Proving the ground-state spin of a seven-site cluster with 10 bonds as a site energy varies

The seven sites have one orbital each, and the 10 bonds are 1–2–…–7, 1–6, 1–7, 4–7 and 5–7. The Hamiltonian is H = −t Σ hᵢⱼ + U Σ nᵢ↑nᵢ↓, where hᵢⱼ = Σσ (c†ᵢσ cⱼσ + h.c.) hops along a bond. Here t = 1 and U = 8, so energies are in units of t.

Let H(λ) be this Hamiltonian with the energy of sites 1 and 4 raised by λ. E(S) is the finite model's lowest energy with four electrons and total spin S. Which spin is lowest at each point of 0.5 ≤ λ ≤ 2?

Lower bounds are rounded down, intervals where the spin is proved are rounded inwards, and those that contain a crossing outwards. Percentages come from the printed intervals.

Values on a grid prove nothing in between, but each E is a minimum of functions linear in λ, and so is concave. It therefore lies above the chord through any two lower bounds, between their points, and below the straight line ⟨H(λ)⟩ of any one trial state, whose slope is that state's occupation of the shifted sites. The lower bounds below come from verified Cholesky factorizations (the numbers of multiplets are 196 for S = 0 and 210 for S = 1; 0.2 s in all), and the lines from the lowest state at each point, rounded upwards.

λ | E(0) ≥ | line above E(0) | E(1) ≥ | line above E(1) | other spins ≥
0.5 | −6.0547 | −6.4207 + 0.7323λ | −6.2346 | −6.75 + 1.0309λ | −4.0856
1.14 | −5.6340 | −6.3037 + 0.5875λ | −5.6348 | −6.5962 + 0.8434λ | −3.5197
1.2 | −5.5991 | −6.2896 + 0.5755λ | −5.5847 | −6.5758 + 0.826λ | −3.4738
2 | −5.1966 | −6.0716 + 0.4376λ | −5.0128 | −6.2324 + 0.6099λ | −2.9602

The lines above E(0) from λ = 1.2 and 2 meet at λ ≈ 1.5809, at a height of −5.3798. The nearest rival chord, under E(1), is at −5.3124 there and clears both ends too, so S = 0 on that whole interval. Between λ = 1.2 and 1.14, the chord under E(1) minus the line −6.2896 + 0.5755λ above E(0) goes from 0.0143 to −0.00127, which gives S = 0 from 1.2 down to 1.145. The points were chosen one at a time, each near the middle of a long stretch that was still open. Using every interval's chords and the lines from its two ends, they decide this much:

point added | proved | share of the range left open
0.5 and 2 | S = 1 on (0.5, 0.89); S = 0 on (1.52, 2) | 42%
1.2 | S = 1 on (0.5, 1.11); S = 0 on (1.16, 2) | 3.3%
1.14 | S = 1 on (0.5, 1.1427); S = 0 on (1.1435, 2) | 0.053%

The triplet and the singlet cross somewhere in 1.1427 ≤ λ ≤ 1.1435. At λ = 1.14 their lines' slopes are 0.8434 and 0.5875, so raising λ favours the singlet.